Onsager's bound for 37 ions in a round harmonic trap

37 classical point ions move in three dimensions: 25 of kind A (charge q = 1, stiffness s = 1) and 12 of kind B (charge q = 3, stiffness s = 8). A pair at distance r has the energy qq′/r, and the trap gives each particle qsρ²/2, where ρ is its distance from the centre. Enclose the lowest energy E₀.

Bounds are rounded outwards (lower ones down, upper ones up). Percentage gaps come from the printed bounds.

Onsager's idea is to smear each charge over a ball of radius a. By Newton's theorem that can only lower the repulsions, and it adds the self-energy 3q²/(5a). The result is a charged fluid, whose energy is convex in its density, so it can't lie below the fluid's equilibrium.

The fluid. A layer that encloses the charge y balances at ρ³ = y/s, and adds (3/2)(sy²)^(1/3) per unit charge, whose integral is 0.9(sy⁵)^(1/3). Stiffer kinds lie inside, with empty gaps between them.
kind | y | ρ | energy
B | 0 to 36 | 0 to 1.651 | 706.4965
A | 36 to 61 | 3.302 to 3.936 | 497.4827
The total is 1203.9792.

Smearing also raises a particle's trap energy by (3/10)qsa². The two costs are least at a³ = q/s, when the ball has the fluid's density, and then total 0.9q²/a. The table uses the unrounded a.
kind | a | cost each | cost in all
A | 1 | 0.9 | 22.5000
B | 0.7211 | 11.232453 | 134.7894
Subtracting 157.2894 gives E₀ ≥ 1046.68.

The best of 300 numerical descents gives 1046.68 ≤ E₀ ≤ 1054.91. Its particles lie at these ρ:
kind | fluid | crystal | 2a | median distance to the nearest particle of any kind
A | 3.30–3.94 | 25 at 3.57–3.58 | 2.00 | 2.48
B | 0.00–1.65 | 12 at 1.15 | 1.44 | 1.21

Overlapping balls account for 4.5% of the gap (uncertified, from unrounded values): 30 BB pairs within 1.44, the closest at 1.21. The rest is the smeared crystal's energy above the fluid's. Relative to the correlation energy, 149.1, by which the crystal undercuts the 1203.9792 of the fluid, the gap is 5.5%. Other shapes, each at its best size, do no better:
smearing | lower bound | gap
hollow spheres | 1038.8 | 11%
Gaussian clouds | 1041.3 | 9.1%
balls of one radius, 0.752 | 1044.7 | 6.8%

By the virial theorem the trap holds a third of E₀, so in any ground state its energy is between 348.89 and 351.64.